The saturation field of the spin-(3/2, 2) Heisenberg chain with biquadratic and bicubic exchange

Each cell n ∈ ℤ has spins aₙ and bₙ of lengths 3/2 and 2 (ħ = 1), and

H = H₀ − h Sᶻ_total, with H₀ = Σₙ [aₙ·bₙ + bₙ·aₙ₊₁ − 0.5 [(aₙ·bₙ)² + (bₙ·aₙ₊₁)²] + 0.1 [(aₙ·bₙ)³ + (bₙ·aₙ₊₁)³]].

Bracket h_sat, the least h at which the polarized state is a ground state.

Bounds, and their ratios to the one-magnon threshold h₁, are rounded outwards (lower ones down, upper ones up). Those ratios and the excesses come from the printed numbers.

The polarized state has ⟨H₀⟩ = 2 × 3 − 2 × 0.5 × 9 + 2 × 0.1 × 27 = 2.4 per cell. A magnon (one spin lowered by a step) of momentum k costs an eigenvalue of h + T, where the Hermitian matrix T has

T_aa = −2.1, T_bb = −1.575, T_ab = 0.525√3 (1 + e^(−ik)).

With u = cos k, det(h + T) = h² − 3.675h − (1323/800)u + 1323/800. This is h(h − 3.675) at k = 0 and (h − 2.1)(h − 1.575) at k = π. Over all k, the largest root in h occurs at k = 0. Below it a magnon lowers the energy, so h_sat ≥ h₁ = 3.675, where det(h + T) = −(1323/800)(u − 1).

N magnons that change H₀ by E prove h_sat ≥ −E/N. A site named twice is lowered twice. On Bloch sums of the magnon pairs a₁a₁, a₁b₁, b₁b₁ and b₁a₂ with momentum 0, H₀ changes by [[−10.8, 4.35, −3.3√2, 4.35], [4.35, −6.45, 2.4375√2, 0], [−3.3√2, 2.4375√2, −6.45, 2.4375√2], [4.35, 0, 2.4375√2, −6.45]], with lowest level at most −18.7480, so h_sat ≥ 9.3740, above h₁. Each row below limits the span from the first magnon to the last, in sites ordered a₁, b₁, a₂, …, which cramps the larger N.

N | greatest span | states | momentum | mean span | h_sat ≥ | above h₁?
2 | 48 | 98 | 0 | 0.3 | 9.4063 | yes
3 | 24 | 650 | 0 | 0.4 | 13.5442 | yes
4 | 12 | 909 | 0 | 1.6 | 11.9025 | yes
5 | 8 | 972 | 0 | 2.8 | 12.0894 | yes
6 | 6 | 841 | 0 | 4.1 | 13.3328 | yes

The three magnons favour a₁a₁a₁ (53%), a₁a₁b₁ (12%) and b₁a₂a₂ (12%), with the rest spread over other configurations.

From above, H is the sum of the translates of

K = a₁·b₁ + b₁·a₂ − (1/2) [(a₁·b₁)² + (b₁·a₂)²] + (1/10) [(a₁·b₁)³ + (b₁·a₂)³] − h[(1/2) (aᶻ₁ + aᶻ₂) + bᶻ₁],

whose polarized state lies below all its states with 1, 2, 3 and 4 magnons beyond h ≈ 3.675, 10.096, 14.637 and 13.820 respectively (no larger number needs more than the highest of these), so h_sat ≤ 14.637. Longer runs of sites, and added terms that cancel between translates, give these upper bounds:

best cluster tried of each length | equal shares | best terms added | excess over 13.5442 | time
a₁b₁a₂ | 14.637 | 14.637 | 8.1% | 0.1 s
a₁…b₂ | 20.563 | 13.640 | 0.71% | 0.6 s
a₁…a₃ | 18.441 | 13.5538 | 0.071% | 4 s

So 13.5442 ≤ h_sat ≤ 13.5538, which is 3.6 to 3.7 times h₁. The lower bound comes from the row with N = 3 and greatest span 24, and the upper from the row a₁…a₃, by separate certificates that are not printed.

With coupling g on (aₙ·bₙ)³ + (bₙ·aₙ₊₁)³, and 2, 3 and 4 magnons kept within spans of only 32, 16 and 10 sites, which can understate or hide their binding:

g | h₁ | reached at | from 2 to 4 magnons | best upper bound on a₁…a₃
0.05 | 0.9625 | k = 0 | 10.1998 (N = 3) | 10.2052
0.15 | 6.3875 | k = 0 | 16.8926 (N = 3) | 16.9074
0.2 | 9.1 | k = 0 | 20.2434 (N = 3) | 20.2640
0.3 | 14.525 | k = 0 | 26.9490 (N = 3) | 26.9828
0.4 | 19.95 | k = 0 | 33.6575 (N = 3) | 33.7059